Local energies for the spin-1/2 XXZ model on a graph of six sites and nine bonds

The bonds ⟨ij⟩ are 1–2, 1–3, 1–4, 2–4, 2–5, 3–5, 3–6, 4–5, 5–6. H = Σ J [Δ SᵢᶻSⱼᶻ − SᵢˣSⱼˣ − SᵢʸSⱼʸ], in the sector whose total Sᶻ is N below its maximum. Enclose the lowest eigenvalue E₀ for
  N = 3; J = 4; Δ = 1

Bounds are rounded outwards (lower ones down, upper ones up). Percentages come from the rounded numbers as printed.

No off-diagonal element is positive, so by Perron–Frobenius some ground state is nonnegative and has every symmetry. Up to the site permutation (2 4), and flipping all spins, the amplitudes (with their weights) are ψ₁ on ↓↓↓↑↑↑ (4), ψ₂ on ↓↓↑↓↑↑ (2), ψ₃ on ↓↓↑↑↓↑ (4), ψ₄ on ↓↓↑↑↑↓ (4), ψ₅ on ↓↑↓↑↓↑ (2), ψ₆ on ↓↑↓↑↑↓ (2), ψ₇ on ↓↑↑↑↓↓ (2). The weight w counts the configurations that share an amplitude. H is symmetric for the squared norm Σ wψ², and ⟨H⟩ = Σ wψ(Hψ)/Σ wψ². On the amplitudes, H acts as
  (Hψ)₁ = −3ψ₁ − 2ψ₃ − 2ψ₄ − 2ψ₅ − 2ψ₇
  (Hψ)₂ = 3ψ₂ − 4ψ₃ − 2ψ₇
  (Hψ)₃ = −2ψ₁ − 2ψ₂ − 5ψ₃ − 4ψ₄ − 2ψ₆
  (Hψ)₄ = −2ψ₁ − 4ψ₃ − 5ψ₄ − 2ψ₅ − 2ψ₇
  (Hψ)₅ = −4ψ₁ − 4ψ₄ − 3ψ₅ − 2ψ₆ − 2ψ₇
  (Hψ)₆ = −4ψ₃ − 2ψ₅ + ψ₆ − 2ψ₇
  (Hψ)₇ = −4ψ₁ − 2ψ₂ − 4ψ₄ − 2ψ₅ − 2ψ₆ − 5ψ₇
The row sums are −11, −3, −15, −15, −15, −7, −19, so E₀ ≥ −19 (Gershgorin).

For any positive ψ, the lowest level is a weighted average of the entry-by-entry ratios Hψ/ψ, as the overlap of ψ with that nonnegative ground state shows. So the least ratio is a lower bound (Barta), while ⟨H⟩ is an upper bound. ψ = (4, 2, 4, 5, 5, 3, 6) gives Hψ = (−52, −22, −58, −71, −69, −35, −86), with ratios of about −13, −11, −14.5, −14.2, −13.8, −11.67, −14.33. The least gives E₀ ≥ −29/2 = −14.5, and ⟨H⟩ = (−832 − 88 − 928 − 1420 − 690 − 210 − 1032)/(64 + 8 + 64 + 100 + 50 + 18 + 72) = −650/47 ≤ −13.8297.

ψ = (11, 5, 12, 15, 15, 8, 18) gives Hψ = (−153, −69, −168, −211, −201, −106, −250), with ratios of about −13.91, −13.8, −14, −14.07, −13.4, −13.25, −13.89. The least gives E₀ ≥ −211/15 ≥ −14.0667, and ⟨H⟩ = (−6732 − 690 − 8064 − 12660 − 6030 − 1696 − 9000)/(484 + 50 + 576 + 900 + 450 + 128 + 648) ≤ −13.8665.

ψ = (36, 17, 40, 50, 47, 25, 59) gives Hψ = (−500, −227, −556, −694, −653, −347, −817), with ratios of about −13.89, −13.35, −13.9, −13.88, −13.89, −13.88, −13.85. The least gives E₀ ≥ −139/10 = −13.9, and ⟨H⟩ = (−72000 − 7718 − 88960 − 138800 − 61382 − 17350 − 96406)/(5184 + 578 + 6400 + 10000 + 4418 + 1250 + 6962) ≤ −13.8714.

Hence −13.9 ≤ E₀ ≤ −13.8714, a gap of 0.32% of the trial energy's depth below the best unsymmetrized configuration (at −5). Numerically (uncertified) E₀ ≈ −13.8718, so the lower bound has 99% of the slack.